Two-electron density-matrix bounds for triplet CuS⁺ at 2.5 Å, (6e, 5o)

The bond is stretched from 2.12 to 2.5 Å. H is the Coulomb Hamiltonian of 6 electrons in the 5 natural orbitals of a ³A₂ CASSCF/cc-pVDZ solution, with 19 inner orbitals (10 a₁, 1 a₂, 4 b₁, 4 b₂) kept full. This finite model is defined by its integrals in double precision, and its lower bounds say nothing about the continuum.

Orbitals (C2v labels; main atomic weights; outer means beyond the valence shells):
1 (a₁): σ on S; S 3s 73%, S 3p 24%
2 (a₁): σ on S; S 3p 71%, S 3s 26%
3 (b₁), 4 (b₂): S 3pπ
5 (a₁): outer S dσ

The determinant Φ with occupations |22110⟩ and unpaired spins up lies at −2036.2532 hartree. E is H's lowest triplet eigenvalue, in millihartree (mEh) from there, and −E will be called the correlation energy. How closely does each positivity condition bound E, and what does it forbid?

Energy bounds are rounded outwards (lower ones down, upper ones up). The gaps and percentages that follow come from the printed numbers, and are rounded up where marked ≤.

⟨H⟩ is linear in the one- and two-electron density matrices (the moments), so its minimum under conditions that every state obeys is a lower bound, here certified in interval arithmetic. The minimizing moments are called the optimum. With annihilators a, occupations n = a†a and their total N, ⟨B†B⟩ ≥ 0 for any linear combination B of monomials aa (D), a†a† (Q) or a†a (G). With S_z = S = 1, the sum rules are ⟨X(N↑ − 4)⟩ = ⟨X(N↓ − 2)⟩ = ⟨XS₊⟩ = 0 for X = 1 or a†a. They fix 6 ↑↑, 8 ↑↓ and 1 ↓↓ electron pairs, and 0, 3 and 3 hole pairs. The 165 distinct moments fill blocks of these sizes.
operators | A₁ | A₂ | B₁ | B₂
D, Q, ΔS_z = 0 | 11 | 2 | 6 | 6
D, Q, ΔS_z = ±1 | 3 | 1 | 3 | 3
G, ΔS_z = 0 | 22 | 4 | 12 | 12
G, ΔS_z = ±1 | 11 | 2 | 6 | 6

H couples Φ by V = 84 mEh to a function with occupations |12111⟩ that lies Δ = 1038 above it, so those two alone reach about Δ/2 − √(V² + Δ²/4) = −6.8. Full CI (12 ³A₂ functions) gives a state Ψ with the leading weights |22110⟩ 0.9876, |12111⟩ 0.0054, |20112⟩ 0.0046, |21111⟩ 0.0014, |02112⟩ 0.0006, |11112⟩ 0.0004 and occupations 1.993, 1.989, 1.000, 1.000, 0.018. Ψ proves E ≤ −15.8454 and is numerically exact, so a lower bound's gap to that is its own slack.

In the ladder, Pauli caps each spin orbital at one electron. An eigenvalue is the least value of a condition's mean square over B with coefficients of norm 1, and the last column has those below −10⁻⁵ of the next two conditions, at each optimum.
conditions | E ≥ | gap | gap over −E | seconds | eigenvalues
D | −1610 | 1594.1546 | 10061% | 0.02 | Q −1.7, G −5.1
D+Pauli | −823 | 807.1546 | 5094% | 0.02 | Q −0.73, G −2.0
DQ | −20.83 | 4.9846 | 31% | 0.03 | G −0.0098
DG | −17.382 | 1.5366 | 9.7% | 0.04 | Q −0.0036
DQG | −15.8455 | 0.0001 | ≤ 0.00064% | 0.06 | –

D alone lets orbital 1 [σ on S] hold 2.81 electrons, and Pauli closes 49% of the D gap.

The D+Pauli optimum violates Q, for example on orbitals 1 [σ on S] and 3 [S 3pπ]. Take B₁ = a†₃↑a†₃↓ and B₂ = a†₁↑a†₁↓.
rounded mean of | Ψ | D+Pauli
B₁†B₁ = (1−n₃↑)(1−n₃↓) = 1 − n₃↑ − n₃↓ + n₃↑n₃↓ | 0.000 | 0.609
B₂†B₂ = (1−n₁↑)(1−n₁↓) = 1 − n₁↑ − n₁↓ + n₁↑n₁↓ | 0.001 | −0.156
B₁†B₂ = a₃↓a₃↑a†₁↑a†₁↓ = a†₁↑a†₁↓a₃↓a₃↑ | 0.000 | −0.712
The last column's −0.156 for B₂ is already impossible, and the cross term makes it worse. For B = B₁ + B₂, ⟨B†B⟩ = 0.609 − 0.156 − 2×0.712 = −0.971, against 0.001 in Ψ. In all, Q closes 99.4% of the D+Pauli gap. Imposing this 2×2 block alone gives E ≥ −756, or 8.4% of the gain from Q. All of Q on these 2 orbitals gives E ≥ −699, or 15% of that gain.

The DQ optimum violates G, for example on orbital 2 [σ on S]. For B = a†₂↑a₂↓, B†B = (1−n₂↑)n₂↓ = n₂↓ − n₂↑n₂↓ has the mean 0.001 in Ψ, but −0.002 in that optimum. In all, G closes 99.998% of the DQ gap. Imposing this inequality alone gives E ≥ −20.30, or 11% of the gain from G.

The DG optimum violates Q, for example on orbitals 1, 2 [σ on S] and 5 [outer S dσ]. Take B₁ = a†₅↑a†₅↓, B₂ = a†₂↑a†₂↓ and B₃ = a†₁↑a†₁↓.
rounded mean of | Ψ | DG
B₁†B₁ = (1−n₅↑)(1−n₅↓) = 1 − n₅↑ − n₅↓ + n₅↑n₅↓ | 0.9876 | 0.9852
B₂†B₂ = (1−n₂↑)(1−n₂↓) = 1 − n₂↑ − n₂↓ + n₂↑n₂↓ | 0.0046 | 0.0042
B₃†B₃ = (1−n₁↑)(1−n₁↓) = 1 − n₁↑ − n₁↓ + n₁↑n₁↓ | 0.0006 | 0.0006
B₁†B₂ = a₅↓a₅↑a†₂↑a†₂↓ = a†₂↑a†₂↓a₅↓a₅↑ | −0.0675 | −0.0706
B₁†B₃ = a₅↓a₅↑a†₁↑a†₁↓ = a†₁↑a†₁↓a₅↓a₅↑ | −0.0252 | −0.0345
B₂†B₃ = a₂↓a₂↑a†₁↑a†₁↓ = a†₁↑a†₁↓a₂↓a₂↑ | 0.0017 | −0.0001
For B = B₁ + 7B₂ + 7B₃, the last column gives ⟨B†B⟩ = 0.9852 + 49×0.0042 + 49×0.0006 − 14×0.0706 − 14×0.0345 − 98×0.0001 = −0.2608, against 0.1112 in Ψ. In all, Q closes 99.99% of the DG gap. Imposing this 3×3 block alone gives E ≥ −16.755, or 41% of the gain from Q. All of Q on these 3 orbitals gives E ≥ −16.326, or 69% of that gain.

The optima's moments, here and above, are uncertified. In this selection, n with no arrow counts both spins, and S is an orbital's spin.
rounded mean of | Ψ | DQG | DQ
n₁ | 1.993 | 1.993 | 1.980
n₂ | 1.989 | 1.989 | 1.961
n₃, n₄ | 1.000 | 1.000 | 1.018
n₅ | 0.018 | 0.018 | 0.023
a†₅↑a†₅↓a₂↓a₂↑ | −0.067 | −0.067 | −0.089
a†₅↑a†₅↓a₁↓a₁↑ | −0.025 | −0.025 | −0.027
S₃·S₄ | 0.250 | 0.250 | 0.239

So −15.8455 ≤ E ≤ −15.8454.